Vibrational levels v = 0 to 3 of ⁷⁵As¹H

The ³Σ⁻ state of ⁷⁵As¹H, not rotating and with electron spin ignored, is modelled in cm⁻¹ on the whole line by

H = −38.14 d²/dx² + V, V = 30300y² − 1400y³ + 1200y⁴ − 500y⁵, y = 1 − e⁻ˣ < 1.

Here x = 1.5(r − 1.535) for a bond length r in Å, and the reduced mass 0.99445 u gives the kinetic coefficient K = 38.14. V was fitted to CCSD(T)/def2-TZVPP energies from 1.22 to 2.18 Å (rms error 4 cm⁻¹ about its unrounded minimum) and made to keep a single well outside that range; the rounded numbers define H.

Enclose the eigenvalues E₀ < … < E₃. Could a single Morse curve have these 4 levels? All claims are about this model, not about experiment.

Bounds, including derived ones and any figure marked "at least", are rounded outwards (lower ones down, upper ones up). Unless stated otherwise, widths and differences come from the printed numbers.

A lower bound on E₃ from a trial function needs one on E₄ first. The Morse curve M = 29600y² lies under V, since V − M ≈ 700y² − 1400y³ + 1200y⁴ − 500y⁵ is never negative for y ≤ 1 (Sturm's theorem). Its levels, 2125.036(v + ½) − 38.14(v + ½)², are lower bounds by the min–max principle: E₀ ≥ 1052.9, E₁ ≥ 3101.7, E₂ ≥ 5074.2, E₃ ≥ 6970.4 and E₄ ≥ 8790.3.

As trial functions take φ_v = exp(−(27.7 − v)x − 28.3e⁻ˣ) L_v^(55.4 − 2v)(56.6e⁻ˣ), with L a Laguerre polynomial. They are the eigenfunctions of a Morse curve close to 30546(y − 0.00353)², and their mean energies ε and variances σ² are rational. Kato's inequalities, ε − σ²/(β − ε) ≤ E_v ≤ ε + σ²/(ε − α) for E_(v−1) ≤ α < ε < β ≤ E_(v+1), pass each level's best bound so far to its neighbour. Going down, the first step is 7050.706 − 2323.4/(8790.3 − 7050.706) for E₃. Going up from E₀ ≤ 1066.27, the first step is 3138.584 + 758.1/2072.314 for E₁.

v | ε | σ² | lower | upper
0 | 1066.262 | 413.0 | 1066.06 | 1066.27
1 | 3138.584 | 758.1 | 3138.20 | 3138.95
2 | 5133.477 | 1033 | 5132.93 | 5134.00
3 | 7050.706 | 2323.4 | 7049.37 | 7051.92

Lehmann's method uses all functions at once: if (H − λ)(H − 8790.3) is negative on a j-dimensional space, at least j levels lie between λ and 8790.3, and as at most 4 lie below that, E_(4−j) > λ. Take exp(−(24.7 + k)x − 28.3e⁻ˣ) for k = 0, …, N − 1, which span φ₀ to φ₃ at N = 4. With Ritz values from above, the widths, in parts per million of the fundamental (2073 cm⁻¹), are as follows. The first row is the table above, and the others are taken before rounding. Only the first row's time includes optimizing the exponents.

functions | E₀ | E₁ | E₂ | E₃ | time
one each | 100 | 360 | 520 | 1200 | 400 ms
N = 4 | 3.4 | 25 | 110 | 610 | 6 ms
N = 8 | <0.001 | 0.0016 | 0.016 | 1.5 | 7 ms
N = 12 | <0.001 | <0.001 | <0.001 | 0.0042 | 10 ms

Combining the same 4 functions divides the width by 29 for E₀, and by 2.0 for E₃. For v = 1, ε is provably below E_v (by 0.035), so the mean alone would have been a false upper bound. The best of these enclosures for ⁷⁵As¹H, rounded outwards, are:

v | E_v | E_v − 2E_(v−1) + E_(v−2)
0 | [1066.1001, 1066.1002] | –
1 | [3138.6191, 3138.6192] | –
2 | [5133.4109, 5133.4110] | [−77.7274, −77.7270]
3 | [7050.2670, 7050.2671] | [−77.9359, −77.9355]

A Morse spectrum has equal second differences, so these levels are not one. Extrapolating it from the lowest three gives 3E₂ − 3E₁ + E₀ for v = 3. That lies in [7050.4752, 7050.4759], and is too high by at least 0.20 cm⁻¹.

Gaps and ratios use the printed bounds unless stated. Intermediate decimals and uncertified values are each rounded from full precision.